Temple's inequality for a quartic single well

(a) A particle on the line has H = −d²/dx² + V with V = 9x⁴ + x/4 (ħ²/2m = 1). E₀ is its lowest energy. Enclose E₀ from the mean and variance of H in simple states, with a proved bound on the next level.
(b) As in (a), with V = 9x⁴ + 9x.

Bounds are rounded outwards (lower ones down, upper ones up). Gaps and percentages come from the rounded numbers as printed.

(a) Let E₁ be the next level. The harmonic potential V₀ = 64x²/9 has levels eₙ = (8/3)(2n + 1). Since
  V − V₀ + 13/8 = 9x⁴ − 64x²/9 + x/4 + 13/8 = 9(x² − 2/5)² + (4/45)(x + 45/32)² + 59/6400 ≥ 0
min–max gives E₁ ≥ 8 − 13/8 = 51/8.

If E₁ ≥ ρ, then (H − E₀)(H − ρ) ≥ 0, so a state of mean energy η < ρ and variance σ² gives Temple's bounds η − σ²/(ρ − η) ≤ E₀ ≤ η. Take ρ = 51/8.

For ψ = φ = e^(−3x²/2), (H − 2)ψ = (9x⁴ − 9x² + x/4 + 1)φ. Averaging over the normalized φ², x is Gaussian with mean 0 and variance 1/6, so ⟨x⟩ = 0, ⟨x²⟩ = 1/6, ⟨x³⟩ = 0, ⟨x⁴⟩ = 1/12, ⟨x⁵⟩ = 0, ⟨x⁶⟩ = 5/72 and ⟨x⁸⟩ = 35/432. Then
  (ψ, (H − 2)ψ) = ⟨9x⁴ − 9x² + x/4 + 1⟩ = 3/4 − 3/2 + 1 = 1/4
  ‖(H − 2)ψ‖² = ⟨81x⁸ − 162x⁶ + 9x⁵/2 + 99x⁴ − 9x³/2 − 287x²/16 + x/2 + 1⟩ = 105/16 − 45/4 + 33/4 − 287/96 + 1 = 151/96
so η = 2 + 1/4 = 9/4 and σ² = 151/96 − (1/4)² = 145/96. Thus E₀ ≥ 9/4 − (145/96)/(51/8 − 9/4) = 373/198 > 1.88.

So 1.88 ≤ E₀ ≤ 2.25, a gap of 17% of the zero-point energy (2.24). Numerically (uncertified) E₀ ≈ 2.204. On the same scale the lower bound misses it by 14%, and the upper by 2.1%. Weinstein's η − σ, which is first order in σ, gives only E₀ ≥ 1.02 for this state.

(b) The harmonic potential V₀ = 9x² + 9x has levels eₙ = 3(2n + 1) − 9/4. Since
  V − V₀ + 9/4 = 9x⁴ − 9x² + 9/4 = 9(x² − 1/2)² ≥ 0
min–max gives E₁ ≥ 27/4 − 9/4 = 9/2.

Take ρ = 9/2.

For ψ = φ = e^(−5(x + 1/2)²/2), Hψ = (9x⁴ − 25x² − 16x − 5/4)φ. Averaging over the normalized φ², x is Gaussian with mean −1/2 and variance 1/10, so ⟨x⟩ = −1/2, ⟨x²⟩ = 7/20, ⟨x³⟩ = −11/40, ⟨x⁴⟩ = 97/400, ⟨x⁵⟩ = −37/160, ⟨x⁶⟩ = 379/1600 and ⟨x⁸⟩ = 9421/32000. Then
  (ψ, Hψ) = ⟨9x⁴ − 25x² − 16x − 5/4⟩ = 873/400 − 35/4 + 8 − 5/4 = 73/400
  ‖Hψ‖² = ⟨81x⁸ − 450x⁶ − 288x⁵ + 1205x⁴/2 + 800x³ + 637x²/2 + 40x + 25/16⟩ = 763101/32000 − 3411/32 + 333/5 + 23377/160 − 220 + 4459/40 − 20 + 25/16 = 95901/32000
so η = 73/400 and σ² = 95901/32000 − (73/400)² = 7409/2500. Thus E₀ ≥ 73/400 − (7409/2500)/(9/2 − 73/400) > −0.51.

So −0.51 ≤ E₀ ≤ 0.19, a gap of 16% of the zero-point energy (4.25). Numerically (uncertified) E₀ ≈ 0.000. On the same scale the lower bound misses it by 12%, and the upper by 4.5%. Weinstein's η − σ, which is first order in σ, gives only E₀ ≥ −1.54 for this state.